An electron around a charged core in a ring: local-energy bounds

In effective atomic units, H = −½∇² − 1/r acts in the 2D continuum region 0.5 < r < 1.5, with ψ = 0 on both walls. States go as e^(imφ). Bound E, the lowest level with m = −2, from both sides. Levels are counted within that sector.

Bounds, including intermediate ones, are rounded outwards (lower ones down, upper ones up). Gaps and shortfalls come from the printed numbers.

Since −1/r ≥ −2, and the lowest level without it is at least 6.978, E ≥ 4.978. Removing the walls at r = 0.5 and 1.5 lowers every level, to the Coulomb level n = 2 + 1/2 = 5/2, so E ≥ −1²/(2·2.5²) = −0.08000. A share 0.11 of the kinetic energy holds −1/r above its level n = 5/2, −0.08/0.11. The other 0.89 sees the empty cavity, whose lowest level exceeds 6.978, so E ≥ 0.89·6.978 − 0.08/0.11 ≥ 5.483.

Put r = 0.5 + x and write the radial function as f(x). On 0 < x < 1,
  Hf = [−(1 + 4x + 4x²)f″ − (2 + 4x)f′ + (12 − 8x)f]/(2 + 8x + 8x²).
The boundary conditions are f(0) = 0 and f(1) = 0. If f > 0 inside, E lies between the extremes of the local energy e = Hf/f (Barta). For e to stay finite, f needs f″(0) = −2f′(0) and f″(1) = −(2/3)f′(1).

Degree 4 allows:
  f = x(1 − x)(5 − 2x²) = 5x − 5x² − 2x³ + 2x⁴,
  f′ = 5 − 10x − 6x² + 8x³,
  f″ = −10 − 12x + 24x²,
  (2 + 8x + 8x²)·Hf = 112x + 16x² − 24x³ − 88x⁴ − 16x⁵,
  e = (56 + 64x + 52x² + 8x³)/(5 + 20x + 18x² − 8x³ − 8x⁴).
Expand both polynomials in x^j(1 − x)^(4 − j):
j | numerator | denominator | ratio
0 | 56 | 5 | 11.20
1 | 288 | 40 | 7.20
2 | 580 | 108 | 5.37
3 | 528 | 108 | 4.89
4 | 180 | 27 | 6.67
The denominators are positive, so f has no other zero and e is a weighted mean of the ratios. Rows 3 and 0, rounded outwards, prove 4.88 ≤ E ≤ 11.20.

Degree 6 does better:
  f = x(1 − x)(4 + 4x² − 8x³ + 3x⁴) = 4x − 4x² + 4x³ − 12x⁴ + 11x⁵ − 3x⁶,
  f′ = 4 − 8x + 12x² − 48x³ + 55x⁴ − 18x⁵,
  f″ = −8 + 24x − 144x² + 220x³ − 90x⁴,
  (2 + 8x + 8x²)·Hf = 56x + 8x² + 388x³ − 308x⁴ − 476x⁵ + 308x⁶ + 24x⁷,
  e = (28 + 32x + 226x² + 72x³ − 166x⁴ − 12x⁵)/(4 + 16x + 20x² + 8x³ − 13x⁴ − 20x⁵ + 12x⁶).
Expand both polynomials in x^j(1 − x)^(6 − j):
j | numerator | denominator | ratio
0 | 28 | 4 | 7.00
1 | 200 | 40 | 5.00
2 | 806 | 160 | 5.04
3 | 1856 | 328 | 5.66
4 | 2146 | 351 | 6.11
5 | 1104 | 162 | 6.81
6 | 180 | 27 | 6.67
Rows 1 and 0 prove 5.00 ≤ E ≤ 7.00. Subdivision sharpens that to 5.43 ≤ E ≤ 7.00, with e least near x = 0.23.

The next level in the sector is Δ ≈ 15.1 higher. Polynomials fitted to flatten e about a numerical solution's energy, checked exactly, give:
degree | lower | upper | gap/Δ | seconds
6 | 5.4 | 6.7 | 0.086 | 0.009
8 | 5.87 | 6.06 | 0.013 | 0.01
10 | 5.950 | 5.974 | 0.0016 | 0.02
12 | 5.9601 | 5.9629 | 1.9e-4 | 0.02
15 | 5.961428 | 5.961521 | 6.2e-6 | 0.02
18 | 5.9614728 | 5.9614758 | 2.0e-7 | 0.04

At E ≈ 5.961 the eigenfunction's series begins x − x² + 1.35x³ − 6.68x⁴ + 16.7x⁵, and f/4 begins x − x² + x³ − 3x⁴ + 2.75x⁵. The printed f of degree 6 has ⟨r⟩ ≈ 1.022, against 1.014 for the eigenfunction (both uncertified). Its bounds are 0.10 Δ apart, while its mean energy is only 5.2e-4 Δ above E (from unrounded values). The comparison bounds fall short of the best upper bound by 0.065 Δ (potential's minimum), 0.40 Δ (free atom) and 0.032 Δ (shared kinetic energy).

Local-energy bounds on the same level with ∂ψ/∂r = −σψ at r = 1.5:
σ | lower | upper
0 | 1.415 | 1.416
0.7 | 2.171 | 2.172
7 | 4.641 | 4.642
∞ (ψ = 0) | 5.961 | 5.962